Magnetization curves of an Ising model on the honeycomb lattice, with J₁, J₂, J₄ and J₅

The infinite honeycomb lattice consists of the integer points (x, y) with x − y not divisible by 3, with metric R² = x² + xy + y². Each site has a spin σ = ±1, and H = Σ J σᵢσⱼ, counting each pair once, with couplings labelled by symmetry class.

class | R² | example | pairs per site
1 | 1 | (1,0) to (0,1) | 3/2
2 | 3 | (2,0) to (0,1) | 3
4 | 7 | (−2,0) to (0,1) | 3
5 | 9 | (−2,0) to (1,0) | 3

Bound the least energy per site E₀ at each magnetization M from 0 to 1, for (J₁, J₂, J₄, J₅) = (20, 7, 3, 3), (−3, 1, 1, −1), (10, 3, −1, −4) and (8, −3, 2, 2).

With spatial averages M = ⟨σ⟩ and C = ⟨σᵢσⱼ⟩, the energy per site is E = (3/2)J₁C₁ + 3J₂C₂ + 3J₄C₄ + 3J₅C₅. An inequality that holds in every state of a small cluster can be averaged over all the cluster's symmetry images. That makes it a linear constraint on these moments in any configuration, periodic or not. Below, a, b, c, … are the values on a cluster's sites, in order, and brackets give the classes of their pairs. Coexisting domains of two structures attain the chord between their points (M, E). Kanamori's method proves a chord to be E₀ by writing E minus the chord as a sum of nonnegative terms.

For (20, 7, 3, 3), E = 30C₁ + 21C₂ + 9C₄ + 9C₅. A search of periodic cells suggests these structures, with moments (M, C₁, C₂, C₄, C₅):
I: σ = −1 only where x + y ≡ 0 mod 2 (4-site cell); (0, −1/3, −1/3, −1/3, −1/3); E = −23
II: σ = −1 only at (0,−1), (5,0), (0,1), (2,1), (1,3), (1,5), with periods (3,3), (−3,6) (18-site 3×3 cell); (1/3, −1/3, 1/9, 1/9, −1/3); E = −29/3
III: σ = −1 only at (0,1), (2,1), with periods (2,2), (−2,4) (8-site 2×2 cell); (1/2, 0, 0, 0, 0); E = 0
IV: σ = +1 everywhere; (1, 1, 1, 1, 1); E = 69

On the equilateral triangle a (0,1), b (3,1), c (0,4) [all pairs in class 5], ⟨(a+b+c)²⟩ = 3 + 6C₅ ≥ 1, as the sum is odd, so L₁ = 1 + 3C₅ ≥ 0.
On the parallelogram a (1,0), b (2,0), c (−1,1), d (0,1) [ab, ad, cd in class 1; ac, bd in 2; bc in 4], ⟨(a+b+c+d−1)²⟩ = 5 − 8M + 6C₁ + 4C₂ + 2C₄ ≥ 1, so L₂ = 2 − 4M + 3C₁ + 2C₂ + C₄ ≥ 0.
On the centred triangle a (1,−1), b (1,0), c (2,0), d (0,1) [ab, bc, bd in 1; ac, ad, cd in 2], ⟨(a+b+c+d−1)²⟩ = 5 − 8M + 6C₁ + 6C₂ ≥ 1, so L₃ = 2 − 4M + 3C₁ + 3C₂ ≥ 0.
Chord I–II is exact, as E − (40M − 23) = 3L₁ + 9L₂ + L₃ ≥ 0.
On (−2,0), (1,0) [in class 5], L₄ = ⟨(1−a)(1−b)⟩ = 1 − 2M + C₅ ≥ 0.
Chord II–III is exact, as E − (58M − 29) = 9L₂ + L₃ + 9L₄ ≥ 0.
On (−2,0), (0,1) [in class 4], L₅ = ⟨(1−a)(1−b)⟩ = 1 − 2M + C₄ ≥ 0.
On (2,0), (0,1) [in class 2], L₆ = ⟨(1−a)(1−b)⟩ = 1 − 2M + C₂ ≥ 0.
On (1,0), (0,1) [in class 1], L₇ = ⟨(1−a)(1−b)⟩ = 1 − 2M + C₁ ≥ 0.
Chord III–IV is exact, as E − (138M − 69) = 9L₄ + 9L₅ + 21L₆ + 30L₇ ≥ 0.

So in a field, with energy E − hM, M = 0 for 0 < h < 40, M = 1/3 for 40 < h < 58, M = 1/2 for 58 < h < 138 and M = 1 for h > 138. A linear program at fixed M also bounds E₀, starting from the range that the one-site moment leaves each term alone (Fréchet's inequalities). The table gives its bound at the M of I, II and III as larger clusters are admitted, and the worst gap there, relative to the 23 by which I beats a random arrangement with the same M, which has E = 0.

M | 0 | 1/3 | 1/2 | gap
each term alone (Fréchet) | −69 | −23 | 0 | 200%
plus L on ≤ 3 sites | −63 | −23 | 0 | 174%
plus L on ≤ 4 sites | −23 | −29/3 | 0 | 0

For (−3, 1, 1, −1), E = −(9/2)C₁ + 3C₂ + 3C₄ − 3C₅. The candidates are:
V: σ = −1 only where y ≡ 0, 1 mod 4 (8-site cell); (0, 1/3, −1/3, −1/3, 1/3); E = −9/2
VI: σ = −1 only where x + y ≡ 0 mod 3 (6-site √3×√3 cell); (1/3, 1/9, −1/3, 1/9, 1); E = −25/6
IV: M = 1, E = −3/2

On (−2,0), (1,0), (0,1) [bc in 1; ac in 4; ab in 5], (a−b+c)² ≥ 1 gives L₈ = 1 − C₁ + C₄ − C₅ ≥ 0.
On (2,0), (0,1), (1,2) [all pairs in class 2], (a+b+c)² ≥ 1 gives L₉ = 1 + 3C₂ ≥ 0.
On the sites of L₃, ⟨(a−b+c+d−1)²⟩ = 5 − 4M − 6C₁ + 6C₂ ≥ 1, so L₁₀ = 2 − 2M − 3C₁ + 3C₂ ≥ 0.
Chord V–VI is exact, as E − (M − 9/2) = 3L₈ + (1/2)L₉ + (1/2)L₁₀ ≥ 0.
Chord VI–IV is exact, as E − (4M − 11/2) = (3/2)L₆ + 3L₈ + (1/2)L₁₀ ≥ 0.
So M = 0 for 0 < h < 1, M = 1/3 for 1 < h < 4 and M = 1 for h > 4. At M = 0 the linear program's bound, with Fréchet's inequalities always kept, drops from −9/2 to −19/2 without L₈, −5 without L₉ and −11/2 without L₁₀. No other single L matters there.

For (10, 3, −1, −4), E = 15C₁ + 9C₂ − 3C₄ − 12C₅. The candidates are:
VII: σ = −1 only at (0,1), (0,2), (1,2), with periods (3,0), (0,3) (6-site √3×√3 cell); (0, −1/9, −1/3, −1/9, 1); E = −49/3
VI: M = 1/3, E = −41/3
VIII: σ = −1 only at (1,0), with periods (3,0), (0,3) (6-site √3×√3 cell); (2/3, 1/3, 1/3, 1/3, 1); E = −5
IV: M = 1, E = 9

On the sites of L₈, (b+c−a)² ≥ 1 gives L₁₁ = 1 + C₁ − C₄ − C₅ ≥ 0.
On a (1,−1), b (−1,0), c (1,0), d (2,0), e (−1,1), f (0,1), g (0,2), add these lines, whose means follow the arrows:
  −(a + b + c + e + f + g) → −6M
  2cd + ac + be + cf + ef + fg → 7C₁
  ab + af + bf + ce + cg + eg → 6C₂
  ag + bg → 2C₄
  −2bd → −2C₅
  ae − bc → 0, in a further class 3, with R² = 4
Over 2⁷ states the least sum is −5, so L₁₂ = 5 − 6M + 7C₁ + 6C₂ + 2C₄ − 2C₅ ≥ 0.
Chord VII–VI is exact, as E − (8M − 49/3) = (1/3)L₉ + (17/3)L₁₁ + (4/3)L₁₂ + (11/3)(1 − C₅) ≥ 0.
On the sites of L₁₂, add:
  −b − 2d − 3(a + c + e + f + g) → −18M
  2cd + ac + be + cf + ef + fg → 7C₁
  ad + af + ce + cg + df + eg → 6C₂
  ag + bg → 2C₄
  −2bd → −2C₅
  ae − bc → 0, in class 3
Over 2⁷ states the least sum is −9, so L₁₃ = 9 − 18M + 7C₁ + 6C₂ + 2C₄ − 2C₅ ≥ 0.
Chord VI–VIII is exact, as E − (26M − 67/3) = L₆ + (17/3)L₁₁ + (4/3)L₁₃ + (11/3)(1 − C₅) ≥ 0.
Chord VIII–IV is exact, as E − (42M − 33) = 9L₆ + 12L₇ + 3L₁₁ + 9(1 − C₅) ≥ 0.
So M = 0 for 0 < h < 8, M = 1/3 for 8 < h < 26, M = 2/3 for 26 < h < 42 and M = 1 for h > 42. At M = 0 the linear program's bound drops from −49/3 to −83/5 without L₉, −27 without L₁₁ and −19 without L₁₂. No other single L matters there.

For (8, −3, 2, 2), E = 12C₁ − 9C₂ + 6C₄ + 6C₅. The candidates are:
IX: σ = −1 only where x − y ≡ 1 mod 3 (2-site cell); (0, −1, 1, −1, 1); E = −21
X: σ = −1 only where x − y ≡ 1, 4, 11, 14 mod 21 (14-site cell); (3/7, −1/7, 13/21, −1/7, 5/21); E = −47/7
IV: M = 1, E = 15

On (−1,0), (2,0), (0,1) [ac, bc in 2; ab in 5], (a+b−c)² ≥ 1 gives L₁₄ = 1 − 2C₂ + C₅ ≥ 0.
On a (0,−1), b (−2,0), c (1,0), d (0,1) [cd in 1; ab, ac in 2; ad in 3; bd in 4; bc in 5], ⟨(b+c+d−a−1)²⟩ = 5 − 4M + 2C₁ − 4C₂ + 2C₄ + 2C₅ − 2C₃ ≥ 1, so 2 − 2M + C₁ − 2C₂ + C₄ + C₅ − C₃ ≥ 0. On a (0,−2), b (−2,0), c (1,0), d (0,1) [cd in 1; ab in 3; ac, bd in 4; ad, bc in 5], ⟨(a+b+c+d−1)²⟩ = 5 − 8M + 2C₁ + 4C₄ + 4C₅ + 2C₃ ≥ 1, so 2 − 4M + C₁ + 2C₄ + 2C₅ + C₃ ≥ 0. Adding these two cancels C₃ and leaves L₁₅ = 4 − 6M + 2C₁ − 2C₂ + 3C₄ + 3C₅ ≥ 0.
On a cluster of 18 sites, optimized weights (not listed), checked on all 2¹⁸ states, give L₁₆ = 23 − 28M + 7C₁ − 21C₂ + 14C₄ + 21C₅ ≥ 0.
Chord IX–X is not proved: E − ((100/3)M − 443/21) = (23/6)L₅ + (32/3)L₇ + (7/2)L₁₄ + (1/2)L₁₅ + (1/21)L₁₆ ≥ 0 falls 2/21 short, at moments (2/7, −3/7, 5/7, −3/7, 3/7) for which no structure was found.
On the centred triangle a (−1,0), b (2,0), c (0,1), d (−1,3) [ac, bc, cd in 2; ab, ad, bd in 5], ⟨(a+b−c+d−1)²⟩ = 5 − 4M − 6C₂ + 6C₅ ≥ 1, so L₁₇ = 2 − 2M − 3C₂ + 3C₅ ≥ 0.
Chord X–IV is exact, as E − (38M − 23) = 6L₅ + 12L₇ + 3L₁₄ + L₁₇ ≥ 0.
So M = 1 for h > 38. This leaves out the structures next to an unproved chord.

The searches whose results were kept took 1 s.